Ground-state bootstrap of a pair of double wells

On the whole of ℝ², with ħ = 1, H = ½(p_x² + p_y²) + V and
  V = −(x² + y²) + 0.5(x⁴ + y⁴) + 0.25(x − y)⁴ − 0.1x.
Bound the ground energy E₀ on both sides.

Bounds, including derived ones, are rounded outwards (lower ones down, upper ones up). Widths, growth factors and percentages come from the printed numbers, and keep two significant digits.

Expanded, V = 0.75x⁴ − x³y + 1.5x²y² − xy³ + 0.75y⁴ − x² − y² − 0.1x. The partial derivatives of V are
  V_x = 3x³ − 3x²y + 3xy² − y³ − 2x − 0.1
  V_y = −x³ + 3x²y − 3xy² + 3y³ − 2y
Stationarity, ⟨[H, O]⟩ = 0, gives
  O = xp_x: ⟨p_x²⟩ = 3⟨x⁴⟩ − 3⟨x³y⟩ + 3⟨x²y²⟩ − ⟨xy³⟩ − 2⟨x²⟩ − 0.1⟨x⟩
  O = yp_y: ⟨p_y²⟩ = −⟨x³y⟩ + 3⟨x²y²⟩ − 3⟨xy³⟩ + 3⟨y⁴⟩ − 2⟨y²⟩
  O = p_x: 3⟨x³⟩ − 3⟨x²y⟩ + 3⟨xy²⟩ − ⟨y³⟩ − 2⟨x⟩ − 0.1 = 0
  O = p_y: −⟨x³⟩ + 3⟨x²y⟩ − 3⟨xy²⟩ + 3⟨y³⟩ − 2⟨y⟩ = 0
So E₀ = ⟨ε⟩, with ε = 2.25x⁴ − 3x³y + 4.5x²y² − 3xy³ + 2.25y⁴ − 2x² − 2y² − 0.15x.

Every state has ⟨O†O⟩ ≥ 0, and the ground state also has ⟨O†[H, O]⟩ ≥ 0, as O cannot lower its energy. For O = ∂_x + W, with a polynomial W, these are ⟨P⟩ ≥ 0 and ⟨N⟩ ≥ 0, where
  P = xV_x + W² − W_x, N = ½V_xx − 2WV_x + 0.5|∇W|², and likewise in the other variables.

From below:
  O = ∂_x − 0.1 + x − 0.7y + 0.1x² − 0.1xy + 0.1y²: P₁ = 3.01x⁴ − 3.02x³y + 3.03x²y² − 1.02xy³ + 0.01y⁴ + 0.2x³ − 0.34x²y + 0.34xy² − 0.14y³ − 1.02x² − 1.38xy + 0.47y² − 0.5x + 0.24y − 0.99
  O = ∂_y − 0.1 − 0.7x + y + 0.1x² + 0.1y²: P₂ = 0.01x⁴ − x³y + 3.02x²y² − 3xy³ + 3.01y⁴ − 0.14x³ + 0.2x²y − 0.14xy² + 0.2y³ + 0.47x² − 1.4xy − 1.02y² + 0.14x − 0.4y − 0.99
  ε − 0.5P₁ − 0.5P₂ = 0.74x⁴ − 0.99x³y + 1.475x²y² − 0.99xy³ + 0.74y⁴ − 0.03x³ + 0.07x²y − 0.1xy² − 0.03y³ − 1.725x² + 1.39xy − 1.725y² + 0.03x + 0.08y + 0.99
This equals −0.31 + vᵀGv, where the positive pivots of G's Gaussian elimination show that it is a sum of squares:
  v = (y², xy, x², y, x, 1), G = [0.74, −0.495, 0.51, −0.015, −0.036, −0.89; −0.495, 0.455, −0.495, −0.014, 0.043, 0.7; 0.51, −0.495, 0.74, −0.008, −0.015, −0.89; −0.015, −0.014, −0.008, 0.055, −0.005, 0.04; −0.036, 0.043, −0.015, −0.005, 0.055, 0.015; −0.89, 0.7, −0.89, 0.04, 0.015, 1.3], pivots ≈ 0.74, 0.12, 0.20, 0.046, 0.045, 0.012
Hence E₀ ≥ −0.31.

From above:
  O = ∂_x + 2.2x − 0.3y: N₃ = −13.2x⁴ + 15x³y − 15x²y² + 6.2xy³ − 0.6y⁴ + 13.3x² − 4.2xy + 1.5y² + 0.44x − 0.06y + 1.465
  O = ∂_y − 0.3x + 2.2y: N₄ = −0.6x⁴ + 6.2x³y − 15x²y² + 15xy³ − 13.2y⁴ + 1.5x² − 4.2xy + 13.3y² + 1.465
  −ε − 0.2N₃ − 0.2N₄ = 0.51x⁴ − 1.24x³y + 1.5x²y² − 1.24xy³ + 0.51y⁴ − 0.96x² + 1.68xy − 0.96y² + 0.062x + 0.012y − 0.586
This equals −1.3 + vᵀGv:
  v = (y², xy, x², y, x, 1), G = [0.51, −0.62, 0.216, 0, −0.025, −0.492; −0.62, 1.068, −0.62, 0.025, 0.0224, 0.841; 0.216, −0.62, 0.51, −0.0224, 0, −0.492; 0, 0.025, −0.0224, 0.024, −0.001, 0.006; −0.025, 0.0224, 0, −0.001, 0.024, 0.031; −0.492, 0.841, −0.492, 0.006, 0.031, 0.714], pivots ≈ 0.51, 0.31, 0.012, 0.019, 0.022, 0.034
Hence E₀ ≤ 1.3.

Give weight 1 to x and y and weight 2 to each momentum. Both conditions, for all O up to a total weight, and stationarity, for products of two such O, form a semidefinite program in the moments. Its least and greatest ⟨H⟩ bound E₀, and its duals are checked exactly. The width between the bounds is relative to the zero-point energy, E₀ − min V ≈ 1.60.

constraints | free moments | lower | upper | width | seconds
⟨V⟩ with position moments only | 14 | −1.1013 | none | — | 0.01
weight 2, without ⟨O†[H, O]⟩ ≥ 0 | 11 | −0.13 | none | — | 0.02
weight 2 (8 operators) | 17 | −0.13 | 1.08 | 0.76 | 0.03
weight 3 (16 operators) | 35 | 0.480 | 0.68 | 0.13 | 0.1
weight 4 (30 operators) | 52 | 0.49539 | 0.508 | 0.0079 | 0.4
weight 5 (50 operators) | 85 | 0.4955680 | 0.495605 | 2.3×10⁻⁵ | 2
weight 6 (80 operators) | 115 | 0.49556916 | 0.49556932 | 1.0×10⁻⁷ | 12

Trial states give E₀ ≤ 0.68 (Hartree product) and E₀ ≤ 0.49556918 (44 oscillator states a variable). The bootstrap's upper bound passes the first at weight 4.

With constraints left out at weight 5, each bound's distance from the opposite end of the best interval, [0.49556916, 0.49556918], grows by the factor in brackets:

restriction | lower | upper
momenta appear in no product | 0.469 (×23000) | 0.82 (×9100)
no O above weight 2 mixes variables | 0.479 (×14000) | 0.587 (×2600)
⟨O†O⟩ only without momenta | 0.49538 (×160) | 0.4971 (×43)
⟨O†[H, O]⟩ ≥ 0 only to weight 4, stationarity kept | 0.49539 (×150) | 0.508 (×350)
no O of weight 5 acts on x | 0.49543 (×120) | 0.5034 (×220)

The same constraints bound other means. The further columns are uncertified.

mean of | certified at weight 5 | a loose optimum at weight 2, without ⟨O†[H, O]⟩ ≥ 0 | Hartree product state
x | [0.13931, 0.13942] | 0.023 | 0.42
y | [0.10991, 0.11003] | 0.0082 | 0.39
x² | [0.53397, 0.53402] | 0.87 | 0.50
y² | [0.52871, 0.52875] | 0.87 | 0.49
xy | [0.26243, 0.26248] | 0.57 | 0.17
x⁴ | [0.68814, 0.68822] | 0.84 | 0.61
p_x² | [0.69362, 0.69367] | 0.50 | 0.80

The covariance of x and y is in [0.24708, 0.24717], so they are correlated. A Gaussian with variances 0.31 and 0.32, centred at (0.37, 0.35), gives E₀ ≤ 0.726, above the best upper bound by 14% of the zero-point energy. The harmonic approximation min V + ½Σω, with min V ≈ −1.101 and ω ≈ 2.00, 2.07, gives 0.934, which is provably too high.